Interpolating in the repulsion: masses 1, 1 and ∞ and charges −1, −1 and 1.05

In the 3D continuum (ħ = 1), three particles with masses 1, 1 and ∞ and charges −1, −1 and 1.05 have
H = p₁²/2 + p₂²/2 + 1/r₁₂ − 1.05/r₁₃ − 1.05/r₂₃.
E is the bottom of the spectrum, with particle 3 fixed, with no exchange symmetry imposed.

Final and intermediate bounds are rounded outwards (lower ones down, upper ones up), with their coefficients rounded in the safe direction. Gaps come from the printed bounds.

1. Bazley's bound. Without 1/r₁₂ the ground state is exp(−1.05r₁₃ − 1.05r₂₃), at −0.55125 − 0.55125 = −1.1025, and the next level is 0.4134375 higher. That alone gives E ≥ −1.1025. The bare ground state has ⟨r₁₂⟩ = 35/(16·1.05) = 25/12, so by Cauchy–Schwarz 1/r₁₂ is at least 1/(25/12) times its projector. That lifts this one state and leaves the next level where it is.
E ≥ −1.1025 + min(1/(25/12), 0.4134375) = −441/640 ≥ −0.6891. Let E(c) be the energy with c/r₁₂ as the repulsion. The same value −441/640 already bounds E(0.862), since 0.4134375·(25/12) ≤ 0.862, so the rest of the repulsion has gone unused.

2. A coupling at which nothing binds. Below the threshold, the deeper atom's energy, E(c) would be an eigenvalue (HVZ theorem), with an eigenfunction ψ. Following Lieb, take the inner product of its equation with r₁₃ψ. The p₁² term is positive by Hardy's inequality, particle 2's atom minus E(c) is positive, and particle 1's attraction gives minus its coupling. Adding the same for r₂₃ψ, c⟨(r₁₃ + r₂₃)/r₁₂⟩ is less than the sum of the attractive couplings, and it is at least c by the triangle inequality. At c = 1.05 + 1.05 = 2.1 no eigenvalue can lie below the threshold, so E(2.1) = −0.55125.

3. Chords. E(c) is an infimum of linear functions, so it lies above its chords. More is true: after the best dilation a state has √(−⟨H⟩) = (net attraction)/(2√(kinetic energy)), which is linear in c, so their supremum √(−E) is convex and lies below its chords.
On the chord from c = 0 to 2.1, E = E(1) gives the far end the weight 1/2.1 = 10/21:
E ≥ −(11/21)·1.1025 − (10/21)·0.55125 = −0.84,
E ≥ −((11/21)·√1.1025 + (10/21)·√0.55125)² ≥ −0.8165.
On the chord from c = 0.862 to 2.1, E = E(1) gives the far end the weight (1 − 0.862)/(2.1 − 0.862) = 69/619:
E ≥ −(550/619)·(441/640) − (69/619)·0.55125 ≥ −0.6738,
E ≥ −((550/619)·√(441/640) + (69/619)·√0.55125)² ≥ −0.6730.

4. A trial state. Any state's mean energy bounds E from above. Put r₁₂ = x + y, r₁₃ = x + z, r₂₃ = y + z, with volume r₁₂r₁₃r₂₃ dx dy dz. For the weight exp(−αx − βy − γz), let Π = αβγ. In units of 1/Π³, the overlap (the integral of 1) is 2(α + β + γ)(αβ + αγ + βγ) − 4Π, and the integral of 1/r₁₂ is 2α²β² + (α + β + γ)Π. By parts, ψ = e^(−F) has ⟨p²⟩ = ⟨∇²F⟩/2. Between two exponentials with exponents a, b and a′, b′ at a particle, its p² gives (a + b)(a′ + b′) − (ab′ + a′b)(1 − cos θ), with θ the angle there, and the integral of 1 − cos θ₁ is 4α²(β + γ). Take ψ = φ + χ, with φ = exp(r₁₂ − 9r₁₃ − 4r₂₃) and χ = exp(r₁₂ − 4r₁₃ − 9r₂₃).
φ² has (α, β, γ) = (16, 6, 26), Π = 2496 and overlap 2·48·668 − 4·2496 = 54144. 1/r₁₂ gives 2·96² + 119808 = 138240, 1/r₁₃ gives 2·416² + 119808 = 465920 and 1/r₂₃ gives 2·156² + 119808 = 168480.
Then p₁² gives −138240 + 9·465920 = 4055040 and p₂² gives −138240 + 4·168480 = 535680. The kinetic energy is (1/2)·4055040 + (1/2)·535680 = 2295360 and the net attraction is −138240 + 1.05·465920 + 1.05·168480 = 527880.
φχ has (α, β, γ) = (11, 11, 26), Π = 3146 and overlap 2·48·693 − 4·3146 = 53944. 1/r₁₂ gives 2·121² + 151008 = 180290, 1/r₁₃ gives 2·286² + 151008 = 314600 and 1/r₂₃ gives 2·286² + 151008 = 314600. The three 1 − cos θ give 17908, 17908 and 59488.
Then p₁² gives 24·53944 + 13·17908 = 1527460 and p₂² gives 24·53944 + 13·17908 = 1527460. The kinetic energy is (1/2)·1527460 + (1/2)·1527460 = 1527460 and the net attraction is −180290 + 1.05·314600 + 1.05·314600 = 480370.
χ² mirrors φ², so φχ counts with the relative weight (96/121)³ ≈ 0.4994104. The sums are about 81084.2 for the norm, 3058190 for the kinetic energy and 767782 for the attraction.
Multiplying the exponents by λ gives ⟨H⟩ ≤ 37.717λ² − 9.4689λ. At λ ≈ 0.1255, E ≤ −9.4689²/(4·37.717) ≤ −0.5942.

Result: −0.6730 ≤ E ≤ −0.5942. Relative to the threshold's magnitude, 0.55125, the gaps are 92.2% (no repulsion), 17.2% (Bazley), 44.6% (chord from 0), 40.3% (its square-root form), 14.4% (chord from 0.862) and 14.3% (square-root chord from 0.862). A large basis gives −0.5987 (uncertified), 0.0743 above the lower bound and 0.0045 below the upper. The last particle's binding energy is between 0.0429 and 0.1218.